Contact forces on a line: energy bounds for AAABC with masses 1 : 3 : 3

Particles on a continuous line, at zero total momentum, have H = Σpᵢ²/2mᵢ − Σgᵢⱼ δ(xᵢ − xⱼ), with ħ = 1, masses m_A = 1, m_B = 3 and m_C = 3, and couplings g_AA = 1, g_AB = 4, g_AC = 4 and g_BC = 0. Like particles are bosons. Bound the bottom E of the spectrum of AAABC, and test its stability.

Bounds given as decimals are rounded outwards (lower ones down, upper ones up), and decimal values of ε down. Percentages come from the printed numbers.

Pairs. If the kinetic energy is shared out as Σaᵢⱼpᵢⱼ², with pᵢⱼ conjugate to xᵢ − xⱼ, each attractive pair contributes at least −g²/4a. With μ the reduced mass, the naive a = 1/(8μ) drops the pairs' overall motion, and Hall and Post's a = (mᵢ + mⱼ)/(2μΣm) does not. Their optimized version also mixes spectators' momenta into each pᵢⱼ (particles are numbered alphabetically). Percentages are gaps to the best upper bound, relative to its size.
The attractive pairs AA, AB and AC get a = (1/4, 1/6, 1/6) and E ≥ 3 × (−1) + 3 × (−24) + 3 × (−24) = −147 (157%), or a = (2/9, 8/27, 8/27) and E ≥ 3 × (−9/8) + 3 × (−27/2) + 3 × (−27/2) = −675/8 (48%). With p₁₂ = (p₁ − p₂)/2, p₁₄ = (p₁ − p₄)/2 − (12/53)(p₂ + p₃) − (13/106)p₅ and p₁₅ = (p₁ − p₅)/2 − (12/53)(p₂ + p₃) − (13/106)p₄, the shares can be a = (0.11849, 0.38956, 0.38956), rounded down, and E ≥ −67.94 (19%).

Orderings. Cut space into the orderings of the particles, and split each contact's g into shares y and y′ for the two orderings that meet there. In one ordering, give the particles numbers u that step up by y from left to right. Completing the squares |∂ᵢΨ + 2mᵢuᵢΨ|², with Σmu shifted to 0, absorbs those shares and leaves the energy ε = −2[Σmu² − (Σmu)²/Σm], so E ≥ min ε. One choice is y = g/2. Another is Barta's, 2mᵢuᵢ = −∂ᵢ ln ψ for ψ = exp(−Σκᵢⱼ|xᵢ − xⱼ|) with κ = μg, and then ε is ψ's local energy. Mirror images are counted together.
Here κ = 1/2 (AA), 3 (AB), 3 (AC) and 0 (BC).
ordering | ε for y = g/2 | 2mu from ψ | its ε
AAABC | −26 | −7, −6, −5, 9, 9 | −82
AAACB | −26 | −7, −6, −5, 9, 9 | −82
AABAC | −940/9 | −7, −6, 3, 1, 9 | −58
AABCA | −244/9 | −7, −6, 3, 3, 7 | −70
AACAB | −940/9 | −7, −6, 3, 1, 9 | −58
AACBA | −244/9 | −7, −6, 3, 3, 7 | −70
ABAAC | −838/9 | −7, −3, 0, 1, 9 | −40
ABACA | −112 | −7, −3, 0, 3, 7 | −52
ACAAB | −838/9 | −7, −3, 0, 1, 9 | −40
BAAAC | −76 | −9, −1, 0, 1, 9 | −28
Halving is limited by ABACA, where u = (0, 2, 4, 6, 8) and E ≥ −2[200 − 36²/9] = −112 (96%). Barta's choice is limited by AAABC, and gives E ≥ −82 (43%).

Best shares. Maximizing min ε, with y + y′ ≥ g at each contact, is a convex problem, whose solution is rounded here. The last column compares its multipliers with the orderings' probabilities in the best one-term trial state, each rounded so that they add up to 1.
ordering | y | ε | probability
AAABC | 0.5, 0.5, 3.27, 0 | −57.86 | 0.076 / 0.060
AAACB | 0.5, 0.5, 3.27, 0 | −57.86 | 0.076 / 0.060
AABAC | 0.5, 2.75, 0.73, 1.14 | −58.28 | 0.093 / 0.092
AABCA | 0.5, 3.09, 0, 2.86 | −57.99 | 0.155 / 0.138
AACAB | 0.5, 2.75, 0.73, 1.14 | −58.28 | 0.093 / 0.092
AACBA | 0.5, 3.09, 0, 2.86 | −57.99 | 0.155 / 0.138
ABAAC | 2.32, 1.25, 0.5, 1.45 | −57.98 | 0.082 / 0.101
ABACA | 2.55, 0.91, 0.91, 2.55 | −57.83 | 0.145 / 0.150
ACAAB | 2.32, 1.25, 0.5, 1.45 | −57.98 | 0.082 / 0.101
BAAAC | 1.68, 0.5, 0.5, 1.68 | −58.03 | 0.043 / 0.068
So E ≥ −58.28, and with six decimals in y, E ≥ −58.00 (1.5%, 0.09 s).

Upper bounds. The state exp(−Σ c × gap between neighbours) is continuous if each rate c depends only on the two groups that the gap separates, and an ordering then has weight Π1/c, as does its mirror image.
Barta's ψ has c = 7 (A|AABC), 9 (B|AAAC), 9 (C|AAAB), 13 (AA|ABC), 10 (AB|AAC), 10 (AC|AAB) and 18 (BC|AAA), and the weighted mean of its ε gives E ≤ −55.29. Rates (6.7, 10, 10, 12, 11, 11, 17) give −56.70, and a sum of six such terms gives −57.16 (5.4 s).

Result. The same method bounds the fragments, whose energies are the break-up thresholds. For the whole cluster, −58.00 ≤ E ≤ −57.16. The thresholds obey E(AABC) ≥ −33.95, E(AAAB) ≥ −23.96, E(AAAC) ≥ −23.96 and E(AAB) + E(AC) ≥ −19.91, and the rest are no lower than the last, so AAABC is stable by at least 23.